Completing the square for HeH₄⁵⁺ as a bow tie

Nucleus 1 (charge 2) is at (0,0,0); nuclei 2,3 (charge 1) are at height z = 1.2, 1 from the z axis, at azimuths 0° and 180°; nuclei 4,5 (charge 1) are at height z = −1.2, 1 from the z axis, at azimuths 0° and 180°. They are held fixed. An electron in ℝ³, at distances r₁, …, r₅ from them, has H = −½Δ − 2/r₁ − 1/r₂ − 1/r₃ − 1/r₄ − 1/r₅ in atomic units. We bound its ground energy E from below by an inequality that holds point by point.

Bounds are rounded outwards (lower ones down, upper ones up). Gaps, and the percentages of them closed, come from the printed numbers.

For any real vector field F, ‖∇ψ + Fψ‖² ≥ 0 shows that E is at least the infimum of W = V + ½div F − ½|F|², V being H's potential. With unit vectors uᵢ pointing away from the nuclei, div uᵢ = 2/rᵢ. So F = 2u₁ + u₂ + u₃ + u₄ + u₅ cancels V exactly, but reaches |F| = 6 far away and proves only E ≥ −18.

The point group D₂h makes the sites within {2–5} equivalent. The distances are
site | to 1 | to 2 | to 3 | to 4 | to 5
1 | 0 | 1.56 | 1.56 | 1.56 | 1.56
2 | 1.56 | 0 | 2 | 2.4 | 3.12

Keep those cusps but let F = Σ fᵢuᵢ weaken with tᵢ = rᵢ/(rᵢ + 1.5). Then V + ½div F = Σ [(fᵢ − Zᵢ)/rᵢ + ½uᵢ·∇fᵢ], Zᵢ being the charges. Tuning the coefficients, and then searching among round ones nearby, gives
f₁ = 2 − 1.2t₁ + 2.9t₁² + 3.8t₁(t₂+t₃+t₄+t₅),
f₂ = 1 − 3t₂ − 4.7t₂² + 2.3t₂t₁ + 0.4t₂t₃ + 0.4t₂t₄ − 0.5t₂t₅,
and the others by symmetry. Far away every t is 1, so Σ fᵢ = 18.9 + 4×(−4.1) = 2.5 and W = −3.125. At some nearer points, in floating point, with W from the two rounded columns before it:
point | all tᵢ | all fᵢ | V + ½div F | ½F² | W
midway 1–2 | 0.34 0.34 0.52 0.55 0.61 | 4.56 −0.27 −1.36 −1.61 −1.94 | −3.131 | 1.215 | −4.346
midway 2–3 | 0.44 0.40 0.40 0.63 0.63 | 5.53 −0.50 −0.50 −2.01 −2.01 | −3.014 | 1.664 | −4.678
midway 2–4 | 0.40 0.44 0.61 0.44 0.61 | 5.19 −0.80 −1.89 −0.80 −1.89 | −2.760 | 1.904 | −4.664
1.5 beyond 2, seen from the centroid | 0.67 0.50 0.68 0.71 0.76 | 9.25 −0.81 −2.06 −2.29 −2.55 | −1.516 | 2.003 | −3.519
At a nucleus W stays finite, but can depend on the direction of approach: −4.66 at 1 and −3.85 ± 0.55 at 2. The lowest value that a search finds is −4.691, at the distances 0.78, 2.2, 2.2, 1.2, 1.2 from the nuclei. Points prove nothing between them, so interval arithmetic covers space, up to symmetry, with about 300000 boxes, and proves W ≥ −4.7 in all of them and beyond. Hence E ≥ −4.7.

W is concave in the coefficients, so tuning them is a convex problem. The proved floors below come from unrounded coefficients, tuned with a penalty on their size and a margin far away to spare boxes; the last column is the optimum without those, on sample points and uncertified. If ten million boxes give no proof, the penalty is raised, and the table counts only the last try. Gaps are measured from the top of −4.5670 ≤ E ≤ −4.5596, which 18 Sturmian shells give in 2.6 s.
terms in fᵢ | coefficients | E ≥ | gap/(−E) | boxes | time | optimum
tᵢ | 2 | −6.08 | 33% | 2000 | 1.1 s | −6.06
up to tᵢ² | 4 | −5.5 | 21% | 7000 | 0.8 s | −5.47
up to tᵢ⁴ | 8 | −4.81 | 5.5% | 2000000 | 4.6 s | −4.76
up to tᵢ², tᵢtⱼ | 9 | −4.624 | 1.4% | 5000000 | 24 s | −4.622
up to tᵢ³, tᵢtⱼ | 11 | −4.621 | 1.3% | 4000000 | 19 s | −4.618
up to tᵢ⁴, tᵢtⱼ, tᵢ²tⱼ, tᵢtⱼ² | 23 | −4.586 | 0.58% | 3000000 | 20 s | −4.569

From the optimum −5.47, two more powers of tᵢ close 78% of the gap, and the products tᵢtⱼ instead close 93%. Leaving out one product and its symmetric partners lowers the optimum −4.622 to −4.750 for t₁t₂ (1.56 apart), −4.665 for t₂t₃ (2 apart) and −4.664 for t₂t₄ (2.4 apart), but widens the fourth row's optimal gap by under a fifth for t₂t₅ (3.12 apart).